Casimir inequalities for the spin-(3/2, 1) Heisenberg comb on a J₁–J₂ backbone

Each cell n ∈ ℤ has spins aₙ and bₙ of lengths 3/2 and 1 (ħ = 1), and

H = Σₙ [aₙ·aₙ₊₁ + 2 aₙ·bₙ + aₙ·aₙ₊₂].

Bound the ground-state energy per cell, e, in exact rationals by adding angular momenta.

Bounds and percentage ranges are rounded outwards (lower ends down, upper ends up), but a fraction's decimal after ≈ is rounded to the nearest. The gap and percentages come from the printed bounds.

Averaged over n, let x = ⟨aₙ·aₙ₊₁⟩, y = ⟨aₙ·bₙ⟩ and z = ⟨aₙ·aₙ₊₂⟩, so that e = x + 2y + z. A block here is two groups of spins, with one coupling inside each and one between them. The pairs in a group of total length A add up to [A(A + 1) − Σs(s + 1)]/2, and groups of lengths A ≥ B have a scalar product in [−B(A + 1), AB]. A block's lowest level, averaged over its images under the lattice's symmetries, is a linear inequality on the means, and a linear program combines these.

Single bonds give x ≥ −15/4, y ≥ −5/2 and z ≥ −15/4, so e ≥ −15/4 − 5 − 15/4 = −25/2 = −12.5.

Blocks of three spins:
- (a₁ + a₂ + a₃)² ≥ 3/4 (spin ½ or more) puts its three pairs' sum at or above (3/4 − 3×15/4)/2, so 2x + z ≥ −21/4 (the last optimum had −45/4).
- a₁·(b₁ + a₃) ≥ −3/2×(5/2 + 1), so y + z ≥ −21/4 (was −25/4).
Then e = (1/2)(2x + z) + (3/2)y + (1/2)(y + z) ≥ −21/8 − 15/4 − 21/8 = −9. An optimal point is x = −5/4, y = −5/2, z = −11/4.

Blocks of four spins:
- With a₂ + a₃ of length 0, 1, 2 or 3, (a₁ + a₄)·(a₂ + a₃) + 2 a₂·a₃ is at least 0 − 15/2 = −15/2, −4 − 11/2 = −19/2, −8 − 3/2 = −19/2 or −12 + 9/2 = −15/2, so 2x + z ≥ −19/4 (was −21/4).
- a₃·(a₁ + b₃ + a₅) ≥ −3/2×(4 + 1), so y + 2z ≥ −15/2 (was −8).
Then e = (1/2)(2x + z) + (7/4)y + (1/4)(y + 2z) ≥ −19/8 − 35/8 − 15/8 = −69/8 = −8.625. An optimal point is x = −9/8, y = −5/2, z = −5/2. Such blocks of five or six gain nothing in x, y and z alone.

Bring in the uncoupled p = ⟨aₙ·bₙ₊₁ + bₙ·aₙ₊₁⟩/2 and q = ⟨aₙ·bₙ₊₂ + bₙ·aₙ₊₂⟩/2, which must cancel in the end:
- With b₁ + a₂ + a₃ of length 0, 1, 2, 3 or 4, 2 a₁·(b₁ + a₂ + a₃) + b₁·a₂ + b₁·a₃ + a₂·a₃ is at least −19/4, −35/4, −43/4, −43/4 or −39/4, so 3x + 2y + 2z + p + q ≥ −43/4.
- With a₂ + a₃ of length 0, 1, 2 or 3, −2 b₁·(a₂ + a₃) + a₂·a₃ is at least 0 − 15/4 = −15/4, −2 − 11/4 = −19/4, −4 − 3/4 = −19/4 or −6 + 9/4 = −15/4, so x − 2p − 2q ≥ −19/4.
Then e = (2/7)(3x + 2y + 2z + p + q) + (1/7)(x − 2p − 2q) + (17/14)y + (3/14)(y + 2z) ≥ −43/14 − 19/28 − 85/28 − 45/28 = −235/28 ≈ −8.3929. An optimal point is x = −25/28, y = −5/2, z = −5/2, p = 3/7, q = 3/2.

Bring in the uncoupled r = ⟨aₙ·aₙ₊₃⟩ and t = ⟨aₙ·aₙ₊₄⟩, which must cancel in the end:
- With a₁ + a₂ + b₃ + a₄ + a₅ of length 0, 1, 2, 3, 4, 5, 6 or 7, 10 a₃·(a₁ + a₂ + b₃ + a₄ + a₅) + 3 (a₁·a₂ + a₁·b₃ + a₁·a₄ + a₁·a₅ + a₂·b₃ + a₂·a₄ + a₂·a₅ + b₃·a₄ + b₃·a₅ + a₄·a₅) is at least −51/2, −95/2, −123/2, −135/2, −141/2, −141/2, −135/2 or −123/2, so 26x + 10y + 23z + 6p + 6q + 6r + 3t ≥ −141/2.
- With a₁ + a₂ + a₄ + a₅ of length 0, 1, 2, 3, 4, 5 or 6, −4 b₃·(a₁ + a₂ + a₄ + a₅) + a₁·a₂ + a₁·a₄ + a₁·a₅ + a₂·a₄ + a₂·a₅ + a₄·a₅ is at least −15/2, −21/2, −25/2, −27/2, −27/2, −25/2 or −21/2, so 2x + z − 8p − 8q + 2r + t ≥ −27/2.
- With a₁ + a₂ of length 0, 1, 2 or 3, −4 a₅·(a₁ + a₂) + 3 a₁·a₂ is at least 0 − 45/4 = −45/4, −6 − 33/4 = −57/4, −12 − 9/4 = −57/4 or −18 + 27/4 = −45/4, so 3x − 4r − 4t ≥ −57/4.
- With a₁ + b₃ + a₅ of length 0, 1, 2, 3 or 4, 8 a₃·(a₁ + b₃ + a₅) + 3 (a₁·b₃ + a₁·a₅ + b₃·a₅) is at least −57/4, −125/4, −165/4, −177/4 or −177/4, so 8y + 16z + 6q + 3t ≥ −177/4.
- Of the 12 choices of length for a₁ + a₅ and a₃ + b₃, 6 (a₁ + a₅)·(a₃ + b₃) + a₁·a₅ + 16 a₃·b₃ is least at (2, ½), (3, ½) and (3, 3/2), the first giving −9 − 3/4 − 40 = −199/4, so 16y + 12z + 12q + t ≥ −199/4.
- With a₁ + b₂ of length ½, 3/2 or 5/2, −5 a₄·(a₁ + b₂) + 3 a₁·b₂ is at least −15/4 − 15/2 = −45/4, −45/4 − 3 = −57/4 or −75/4 + 9/2 = −57/4, so 3p − 5q − 5r ≥ −57/4.
Then e = (497/15805)(26x + 10y + 23z + 6p + 6q + 6r + 3t) + (474/15805)(2x + z − 8p − 8q + 2r + t) + (129/3161)(3x − 4r − 4t) + (4752/3161)y + (6/545)(8y + 16z + 6q + 3t) + (93/15805)(16y + 12z + 12q + t) + (54/3161)(3p − 5q − 5r) ≥ −70077/31610 − 6399/15805 − 7353/12644 − 11880/3161 − 531/1090 − 18507/63220 − 1539/6322 = −50481/6322 ≈ −7.9850.

All two-group blocks of up to six among nine consecutive spins (ordered a₁, b₁, a₂, …), with 13 unknowns, give e ≥ −7.9602 from 13 inequalities, a separate certificate that is not printed. The uncoupled p, q, r and t were picked with hindsight, by trying subsets of the means in this program's certificate.

From above, take products of blocks in which two groups at full length are coupled to their least total spin. The projection theorem gives the moments, and a bond between blocks has their product. Periods of 1, 2, 3 and 4 cells were searched.
- Single spins, repeated every four cells: point a₁, a₂, b₃, b₄ up and b₁, b₂, a₃, a₄ down. Then x = (2×9/4 − 2×9/4)/4 = 0, y = −3/2 and z = −9/4, so e ≤ −21/4 = −5.25.
- Pairs, repeated every four cells: couple a₁ with b₁ to total spin ½, pointing up, so that ⟨a₁·b₁⟩ = −5/2, ⟨aᶻ₁⟩ = 5/6 and ⟨bᶻ₁⟩ = −1/3; likewise a₂ with b₂, pointing down; likewise a₃ with b₃, pointing down; likewise a₄ with b₄, pointing up. Then x = (−2×25/36 + 2×25/36)/4 = 0, y = −5/2 and z = −25/36, so e ≤ −205/36 ≈ −5.6944.
- Up to five spins, repeated every two cells: couple a₁ + b₂ (spin 5/2) with b₁ + a₂ (spin 5/2) to a singlet, so that, for example, ⟨a₁·a₂⟩ = −63/20, ⟨b₁·b₂⟩ = −7/5 and ⟨a₁·b₁⟩ = −21/10. Then x = (−63/20 + 0)/2 = −63/40, y = −21/10 and z = 0, so e ≤ −231/40 = −5.775.

Numerically, locally translation-invariant density matrices on 7 spins certify e ≥ −7.563 (3 s for the best cluster tried), and a matrix-product state of bond dimension 32 certifies e ≤ −6.975 (3 s). The gap between the rational bounds −7.9602 (from all two-group blocks) and −231/40 is 2.185, about 31% of |e| ≈ 6.975. By the numerical bounds, the rational lower bound's own error is 18 to 46% of that gap.

The matrix-product state has x = −0.590, y = −2.290, z = −1.806, p = 0.345, q = 1.000, r = 0.957 and t = 0.772 (uncertified). Its excess over −50481/6322, which includes its own error, is the sum of each inequality's slack times its multiplier:

inequality | slack | multiplier | product
26x + 10y + 23z + 6p + 6q + 6r + 3t ≥ −141/2 | 6.850 | 497/15805 | 0.215
2x + z − 8p − 8q + 2r + t ≥ −27/2 | 2.440 | 474/15805 | 0.073
3x − 4r − 4t ≥ −57/4 | 5.564 | 129/3161 | 0.227
y ≥ −5/2 | 0.210 | 4752/3161 | 0.316
8y + 16z + 6q + 3t ≥ −177/4 | 5.350 | 6/545 | 0.059
16y + 12z + 12q + t ≥ −199/4 | 4.210 | 93/15805 | 0.025
3p − 5q − 5r ≥ −57/4 | 5.500 | 54/3161 | 0.094

These products, from the rounded means, add up to 1.009.